A ground-state bootstrap for a spin-½ chain with XXZ, ZXX and ZZZ terms

Each site n ∈ ℤ has a spin ½, with Pauli matrices Xₙ, Yₙ, Zₙ, and

H = Σₙ [−XₙXₙ₊₁Zₙ₊₂ − ZₙXₙ₊₁Xₙ₊₂ − 0.5 ZₙZₙ₊₁Zₙ₊₂].

Without a trial state, bound ⟨XₙXₙ₊₁Zₙ₊₂⟩ and the energy per site, e, in every translation-invariant ground state.

Bounds are rounded outwards (lower ones down, upper ones up). Widths and percentages come from the printed bounds.

A ground state is stationary and no local operator A can lower its energy, so ⟨[H, A]⟩ = 0 and ⟨A†[H, A]⟩ ≥ 0. Here

[H, Xₙ] = 2i(−Xₙ₋₂Xₙ₋₁Yₙ − 0.5Zₙ₋₂Zₙ₋₁Yₙ − 0.5Zₙ₋₁YₙZₙ₊₁ − YₙXₙ₊₁Xₙ₊₂ − 0.5YₙZₙ₊₁Zₙ₊₂),
[H, Yₙ] = 2i(Xₙ₋₂Xₙ₋₁Xₙ − Zₙ₋₂Xₙ₋₁Zₙ + 0.5Zₙ₋₂Zₙ₋₁Xₙ − Xₙ₋₁ZₙZₙ₊₁ + 0.5Zₙ₋₁XₙZₙ₊₁ − Zₙ₋₁ZₙXₙ₊₁ + XₙXₙ₊₁Xₙ₊₂ + 0.5XₙZₙ₊₁Zₙ₊₂ − ZₙXₙ₊₁Zₙ₊₂),
[H, Zₙ] = 2i(Zₙ₋₂Xₙ₋₁Yₙ + Xₙ₋₁YₙZₙ₊₁ + Zₙ₋₁YₙXₙ₊₁ + YₙXₙ₊₁Zₙ₊₂).

A semidefinite program over locally translation-invariant density matrices on three spins gives only ⟨XₙXₙ₊₁Zₙ₊₂⟩ ≥ −1. Each line adds one equation, or the real part of one inequality, rescaled and with its strings translated to the origin. It was picked for its gain and brevity, from up to 12 violated ones tried at that step. Its value at the previous optimum and the program's new bound follow. Any last steps that gained almost nothing are left out.
- A = 3X₁Z₂ + Z₁X₂: ⟨25X₁X₂Z₃ + 9Z₁X₂X₃ + 3Z₁Z₂Z₃⟩ ≥ 0 (was −25.00), and now ⟨XₙXₙ₊₁Zₙ₊₂⟩ ≥ −0.397.
- A = X₂ + 2iY₁Z₂: ⟨22X₁X₂Z₃ + 8X₁Z₂X₃ + 6Z₁X₂X₃ + 15Z₁Z₂Z₃⟩ ≥ 0 (was −0.60), and now ⟨XₙXₙ₊₁Zₙ₊₂⟩ ≥ −0.388.

Starting afresh from e ≤ 2.501:
- A = 3X₁X₂ + Z₁Z₂: ⟨20X₁X₂Z₃ − 12X₁Z₂X₃ + 20Z₁X₂X₃ + 9Z₁Z₂Z₃⟩ ≥ 0 (was −61.00), and now e ≤ 0.637.
- A = 2X₁X₂ − Z₁Z₂: ⟨5X₁X₂Z₃ + 4X₁Z₂X₃ + 5Z₁X₂X₃ + 2Z₁Z₂Z₃⟩ ≥ 0 (was −6.82), and now e ≤ 0.072.
- A = X₁Z₂ − Z₁X₂: ⟨5X₁X₂Z₃ + 5Z₁X₂X₃ + 7Z₁Z₂Z₃⟩ ≥ 0 (was −4.86), and now e ≤ 0.001.
No short condition was found that clearly improves ⟨XₙXₙ₊₁Zₙ₊₂⟩ ≤ 1.

The state may be averaged over complex conjugation and over the Pauli strings that commute with H, which settles many equations. With the remaining ones that fit the window (for single strings A within it), and the inequalities of all A on k adjacent spins, the bounds are as follows. Widths are those of e, relative to the estimate |e| ≈ 1.29873 from the trial state below.

spins | k | equations | ⟨XₙXₙ₊₁Zₙ₊₂⟩ | e | width / |e| | time
3 | 2 | 0 | −0.388 to 1 | −2.501 to 0.001 | 193% | 0.08 s
4 | 2 | 0 | −0.272 to 0.708 | −1.501 to 0.001 | 116% | 0.06 s
5 | 3 | 0 | 0.057 to 0.578 | −1.501 to −0.507 | 77% | 0.1 s
6 | 4 | 12 | 0.217 to 0.572 | −1.501 to −0.721 | 60% | 1 s
7 | 4 | 44 | 0.243 to 0.539 | −1.380 to −0.755 | 48% | 11 s

A matrix-product state of bond dimension 32 has ⟨XₙXₙ₊₁Zₙ₊₂⟩ = 0.4883 and proves e ≤ −1.29873. On seven spins:

conditions | ⟨XₙXₙ₊₁Zₙ₊₂⟩
equations only | −0.542 to 0.542
equations, k = 1 | −0.513 to 0.542
equations, k = 2 | −0.217 to 0.542
equations, k = 3 | 0.114 to 0.542
equations, k = 4 | 0.243 to 0.539
e ≤ −1.29873 only | 0.444 to 0.542
equations, k = 4, e ≤ −1.29873 | 0.457 to 0.533

The interval from commutators, of width 0.296, is 3.0 times wider than the one from the trial energy, of width 0.098. On seven spins positivity alone gives e ≥ −1.380, and commutators add nothing to these digits. Without a trial state, the best bounds are 0.243 ≤ ⟨XₙXₙ₊₁Zₙ₊₂⟩ ≤ 0.539 and −1.380 ≤ e ≤ −0.755. They come from the first table's row for seven spins. The programs' certificates are not printed.